Ising model on the star lattice, with J₁, J₂ and J₃

The infinite star lattice has sites (0,−5), (−5,0), (5,0), (3,1), (1,3), (0,5), repeated with periods (4,4) and (−4,8), with metric R² = x² + xy + y². Each site has a spin σ = ±1, and H = Σ J σᵢσⱼ, counting each pair once, with couplings labelled by symmetry class.

class | R² | example | pairs per site
1 | 3 | (5,0) to (3,1) | 1
2 | 4 | (3,1) to (1,3) | 1/2
3 | 13 | (5,0) to (1,3) | 2

Bound the ground-state energy per site, E₀, for (J₁, J₂, J₃) = (2, 2, 1), (3, −1, −1), (4, 3, −1) and (2, −1, 1).

With spatial averages C = ⟨σᵢσⱼ⟩, the energy per site is E = J₁C₁ + (1/2)J₂C₂ + 2J₃C₃. An inequality that holds in every state of a small cluster can be averaged over all the cluster's symmetry images. That makes it a linear constraint on these moments in any configuration, periodic or not. Below, a, b, c, … are the values on a cluster's sites, in order, and brackets give the classes of their pairs. Each step adds a constraint that the last optimum violates, and minimizes E again. The steps were picked from a wider search, with the final certificate known.

For (2, 2, 1), E = 2C₁ + C₂ + 2C₃. Term by term, E ≥ −5 at the moments (C₁, C₂, C₃) = (−1, −1, −1).
On the triangle a (4,−1), b (5,0), c (1,3) [ab in class 1; ac, bc in 3], ⟨(a+b+c)²⟩ = 3 + 2C₁ + 4C₃ ≥ 1, as the sum is odd, so L₁ = 1 + C₁ + 2C₃ ≥ 0. It was −2 at the last optimum; now linear programming gives E ≥ −3 at (−1, −1, 0).
On the triangle a (5,0), b (3,1), c (1,3) [ab in 1; bc in 2; ac in 3], (a+b+c)² ≥ 1 gives L₂ = 1 + C₁ + C₂ + C₃ ≥ 0. It was −1; now E ≥ −2 at (−1, 0, 0).
On (4,−1), (5,0), (3,1) [all pairs in class 1], (a+b+c)² ≥ 1 gives L₃ = 1 + 3C₁ ≥ 0. It was −2; now E ≥ −5/3 at (−1/3, −1/3, −1/3).
The certificate is E + 5/3 = (1/2)L₁ + L₂ + (1/6)L₃, in which no term is negative. From above, a search of periodic cells suggests σ = −1 only where x + y ≡ 0, 3, 5 mod 8 (12-site cell). Per cell 8 of 12, 4 of 6 and 16 of 24 pairs are antiparallel, which matches the optimum, so E₀ = −5/3.
Relative to the ordering energy (a uniformly random configuration’s energy minus this one’s), 5/3, the gap went 200%, 80%, 20%, 0, and dropping one constraint reopens it to 40% (L₁), 40% (L₂) or 20% (L₃). For general couplings the multipliers are (4J₃ − J₂)/4 on L₁, J₂/2 on L₂ and (4J₁ − J₂ − 4J₃)/12 on L₃. Varying J₃ alone, the proof holds for 1/2 ≤ J₃ ≤ 3/2. Below 1/2 the structure is beaten by σ = −1 only where x − y ≡ 1, 2 mod 6 (6-site cell), with moments (−1/3, −1, 1/3). Above 3/2 it is beaten by σ = −1 only where x − y ≡ 1 mod 3 (6-site cell), with moments (1, −1, −1).

For (3, −1, −1), E = 3C₁ − (1/2)C₂ − 2C₃. With L₁ to L₃, E ≥ −7/2 at (−1/3, 1, 1).
On the sites of L₁, (a+b−c)² ≥ 1 gives L₄ = 1 + C₁ − 2C₃ ≥ 0. It was −4/3; now E ≥ −13/6 at (−1/3, 1, 1/3).
On the sites of L₂, (a+b−c)² ≥ 1 gives L₅ = 1 + C₁ − C₂ − C₃ ≥ 0. It was −2/3; now E ≥ −11/6 at (−1/3, 1/3, 1/3).
The certificate is E + 11/6 = (7/12)L₃ + (3/4)L₄ + (1/2)L₅. Take σ = −1 only where x − y ≡ 1, 2, 3 mod 8 (12-site cell). Per cell 8 of 12, 2 of 6 and 8 of 24 pairs are antiparallel, which matches the optimum, so E₀ = −11/6.
Relative to the ordering energy, 11/6, the gap went 91%, 18%, 0, and dropping one constraint reopens it to 64% (L₃), 55% (L₄) or 18% (L₅). As C₃ = 1/3 + (1/6)L₃ − (1/2)L₄, any configuration within ε of E₀ has 1/3 − (2/3)ε ≤ C₃ ≤ 1/3 + (2/7)ε.

For (4, 3, −1), E = 4C₁ + (3/2)C₂ − 2C₃. With L₁ to L₅, E ≥ −7/2 at (−1/3, −1, 1/3).
The certificate is E + 7/2 = L₃ + L₄ + (3/2)(1 + C₂). Take σ = −1 only where x − y ≡ 1, 2 mod 6 (6-site cell). Per cell 4 of 6, 3 of 3 and 4 of 12 pairs are antiparallel, which matches the optimum, so E₀ = −7/2.
Relative to the ordering energy, 7/2, dropping one constraint reopens the gap to 14% (L₃) or 38% (L₄). For general couplings the multipliers are (J₁ + J₃)/3 on L₃, −J₃ on L₄ and J₂/2 on (1 + C₂). Varying J₂ alone, the proof holds for J₂ ≥ 0. Below 0 the structure is beaten by σ = −1 only where x − y ≡ 1, 2, 3 mod 8 (12-site cell), with moments (−1/3, 1/3, 1/3).

For (2, −1, 1), E = 2C₁ − (1/2)C₂ + 2C₃. With L₁ to L₅, E ≥ −11/6 at (−1/3, 1, −1/3).
The certificate is E + 11/6 = L₁ + (1/3)L₃ + (1/2)(1 − C₂). Take σ = +1 only where x + y ≡ 0 mod 2 (6-site cell). Per cell 4 of 6, 0 of 3 and 8 of 12 pairs are antiparallel, which matches the optimum, so E₀ = −11/6.
Relative to the ordering energy, 11/6, dropping one constraint reopens the gap to 73% (L₁) or 9.1% (L₃). As C₃ = −1/3 + (1/2)L₁ − (1/6)L₃, any configuration within ε of E₀ has −1/3 − (1/2)ε ≤ C₃ ≤ −1/3 + (1/2)ε.

The searches whose results were kept took 0.3 s.